Gap of a frustration-free condensate with 4 modes

N bosons with annihilators a, b, c, d have the Hamiltonian H/N, where H = B₁†B₁ + B₂†B₂ + B₃†B₃ + B₄†B₄ + B₅†B₅ + B₆†B₆ + B₇†B₇ and
B₁ = 2a² − ac
B₂ = 4a² − c²
B₃ = ac − 2ad
B₄ = ac − cd
B₅ = b² − bd
B₆ = 2bd − cd
B₇ = c² − 4d²
Bound the least nonzero level Δ as N → ∞.

All bounds are rounded outwards (lower ones down, upper ones up). The percentage width comes from the printed bounds.

H is a sum of positive terms hᵢⱼ, one for each pair of particles. On monomials in the creation operators it acts by differentiation, and is an integer matrix. Two particles: H = [[40,−2,0,0,0,−8,0,0], [−4,3,−2,0,0,0,−1,0], [0,−2,4,0,0,0,0,0], [0,0,0,2,−1,0,0,0], [0,0,0,−2,5,0,−2,0], [−8,0,0,0,0,4,0,−8], [0,−1,0,0,−2,0,2,0], [0,0,0,0,0,−8,0,32]] on a²,ac,ad,b²,bd,c²,cd,d²; and H = 0 on any other pair. So a pair term has norm at most 42.209.

Upper bounds. A condensate φ on which every B vanishes has zero energy. Move one boson to an eigenvector of the weighted sum of ∇B∇Bᵀ/|φ|². That state is an eigenstate of H/N up to an error of order 1/√N, so each nonzero eigenvalue x is at least Δ. For example, by amplitudes a:b:c:d,
1:1:2:1 has [[72,0,−34,−4], [0,5,−2,−1], [−34,−2,35,−34], [−4,−1,−34,73]]/7, x(49x³ − 1295x² + 8898x − 6532) = 0, so Δ ≤ 0.8316.

Lower bounds. H² sums products of pair terms that coincide (≥ 0), share one particle (T) or are disjoint (R ≥ 0). If T + tR ≥ κH for n particles and some fixed t, averaging over the n-subsets of N particles gives T + tR(n − 3)/(N − 3) ≥ κH(N − 2)/(n − 2). For large N the left side is at most H², so Δ ≥ κ/(n − 2).

Lower bounds on Δ as n grows. Knabe's version uses only the n-particle gap ε and the pair term's norm, and the other columns are κ/(n − 2):
n | largest matrix | gap ε of H ≥ | Knabe (ε − 42.209)/(n − 2) | t = 0 | t = 1 | t = 100 | seconds
3 | 20 | 0.743 | none | fails (≈ −12) | fails (≈ −12) | fails (≈ −12) | 0.02
4 | 35 | 1.993 | none | fails (≈ −5.7) | fails (≈ −5.0) | fails (≈ −1.2) | 0.03
5 | 56 | 2.96 | none | fails (≈ −3.6) | fails (≈ −2.5) | 0.722 | 0.04
7 | 120 | 4.727 | none | fails (≈ −1.7) | fails (≈ −0.12) | 0.790 | 0.07
10 | 286 | 7.262 | none | fails (≈ −0.48) | 0.400 | 0.809 | 0.4

So 0.809 ≤ Δ ≤ 0.8316, a width of 2.7% of the upper bound. A worst state (uncertified) at n = 10, t = 100 has mean composition 13:21:53:13%, against 14.3:14.3:57.1:14.3% for the best condensate above.